The Ca–Ga spin correlation in CaGa from energy bounds alone

CaGa has a bond of 3.14 Å, with z pointing from Ca to Ga. Ĥ is the Coulomb Hamiltonian of 5 electrons (46 more are frozen) in 8 orbitals: 11σ² 12σ² 6π¹ of Hartree–Fock (ROHF) in cc-pVTZ, and the 5 virtual combinations closest to the ANO-RCC-MB space. Its rounded integrals define a finite-basis problem, not the continuum one. Energies are in mEh, with totals counted from E(ROHF) = −2600.014 Eh. The spin-averaged Fock levels are 11σ −434 (84% on Ga), 12σ −194 (72% on Ca), 6π −72/21, 13σ 19 (54% on Ca), 7π 72/93 and 14σ 167 (58% on Ca). Percentages are uncertified weights of orbitals on atoms and, below, of vectors in excitations i → a of the ROHF determinant (only the largest are listed).

ψ is the lowest of 252 ²B₁ states (in C₂v), and A is the Ca–Ga spin correlation, the scalar product of the valence spins on the two atoms. Operators are projected on these states. Atomic orbitals are the valence ANO-RCC-MB functions, projected on the active orbitals and Löwdin-orthogonalized. Enclose ⟨A⟩ in ψ from the concavity of the lowest energy of Ĥ + λA, using a sharp floor under the second level and these trial states, found anew at each λ in fixed orbitals: configuration interaction truncated by excitation rank. Bounds are rounded outwards. Widths are taken from the printed bounds; other table entries, intermediate steps and diagnostics use unrounded values.

As exceptions, the worked example's bounds on ⟨A⟩, its δ and each λ* come from the printed numbers. The Ritz bound U is rounded up, and Temple's L down.

The ROHF value is −0.39. A's spectrum lies between A₋ = −2.5 and A₊ = 0. With ψ as a trial state, the lowest ²B₁ level of Ĥ + λ(A + 0.39) obeys E₀(λ) ≤ E₀(0) + λ(⟨A⟩ + 0.39). So ⟨A⟩ is enclosed by a Ritz bound U ≥ E₀(0) and Temple's L = E − σ²/(β − E) ≤ E₀(±λ), where E and σ are a trial state's mean energy and spread. β is the second level (at λ = 0, 66% 12σ → 13σ) rounded down, and is proved by an untimed Cholesky factorization after lifting the lowest state. λ is in mEh.

CISDTQ (233 functions) has U = −49.225. At λ = 10, L = −51.2135 − 4.4115²/(6 + 51.2135) ≈ −51.554, so ⟨A⟩ ≥ −0.39 + (−51.554 + 49.225)/10 ≈ −0.63. At λ = −10, L = −47.8698 − 4.0081²/(13 + 47.8698) ≈ −48.134, so ⟨A⟩ ≤ −0.39 + (−49.225 + 48.134)/10 ≈ −0.49.
λ | E | σ | β | L | ⟨A⟩
−50 | −47.324 | 3.37 | 22 | −47.488 | ≤ −0.42
−20 | −47.069 | 3.82 | 16 | −47.301 | ≤ −0.48
−10 | −47.870 | 4.01 | 13 | −48.134 | ≤ −0.49
−5 | −48.474 | 4.11 | 12 | −48.753 | ≤ −0.48
0 | −49.226 | 4.21 | 10 | −49.526 | –
5 | −50.136 | 4.31 | 8 | −50.456 | ≥ −0.64
10 | −51.213 | 4.41 | 6 | −51.554 | ≥ −0.63
20 | −53.911 | 4.59 | 1 | −54.296 | ≥ −0.65
50 | −67.002 | 4.80 | −16 | −67.454 | ≥ −0.76

Summed over excited states, the uncertified curvature −E₀″(0) is χ = 2×0.284²/79 (38% 12σ → 13σ) + 2×0.314²/129 (29% 12σ² → 6π²) + 2×0.246²/157 (24% 12σ² → 13σ²) + 2×0.180²/197 (25% 12σ² → 6π 7π) + … ≈ 0.00631. If the uncertainty δ = U − L(0) = 0.301 and χ stayed constant, ±λ would give a width of 2δ/λ + χλ, which is least, 0.12, at λ* = √(0.602/0.00631) ≈ 9.8. Of the actual 0.14, rounding aside, about 51% comes from curvature, 46% from the errors of L and the rest from the error of U.

For each trial space, trying round λ in a range set by λ*, the excitation gap and A's spread, and with the width in units of 0.166, the distance from ROHF's −0.390 to the uncertified true −0.556:
trial | dimension | ms each | δ | λ* | best λ tried | lower | upper | width
ROHF | 1 | <0.1 | 1900 | 780 | 10, −100 | A₋ | A₊ | 15
CIS | 10 | 0.4 | 1500 | 690 | 20, −200 | A₋ | A₊ | 15
CISD | 60 | 0.7 | 37 | 110 | 50, −200 | −2.2 | 0.0 | 13
CISDT | 154 | 2 | 26 | 91 | 100, −200 | −1.5 | −0.1 | 8.4
CISDTQ | 233 | 5 | 0.30 | 9.8 | ±10 | −0.63 | −0.49 | 0.84

The ROHF value, −0.3896, is first excluded by CISDTQ, and that proves that correlation in this space lowers ⟨A⟩ by 0.10 to 0.25. ⟨A⟩ is negative, as CISDT is the first to prove.

Varying Ca–Ga, with new orbitals but λ kept near its best value above, CISDTQ gives:
Ca–Ga | ROHF value | β − U | δ | λ | lower | upper
2.70 Å | −0.51 | 61 | 0.28 | ±10 | −0.78 | −0.66
3.14 Å | −0.39 | 59 | 0.30 | ±10 | −0.63 | −0.49
3.70 Å | −0.23 | 57 | 0.16 | ±10 | −0.349 | −0.268
4.20 Å | −0.12 | 59 | 0.047 | ±5 | −0.158 | −0.127
5.00 Å | −0.04 | 65 | 0.0050 | ±5 | −0.0393 | −0.0350

So ⟨A⟩ rises at each step from 2.70 Å to 5.00 Å.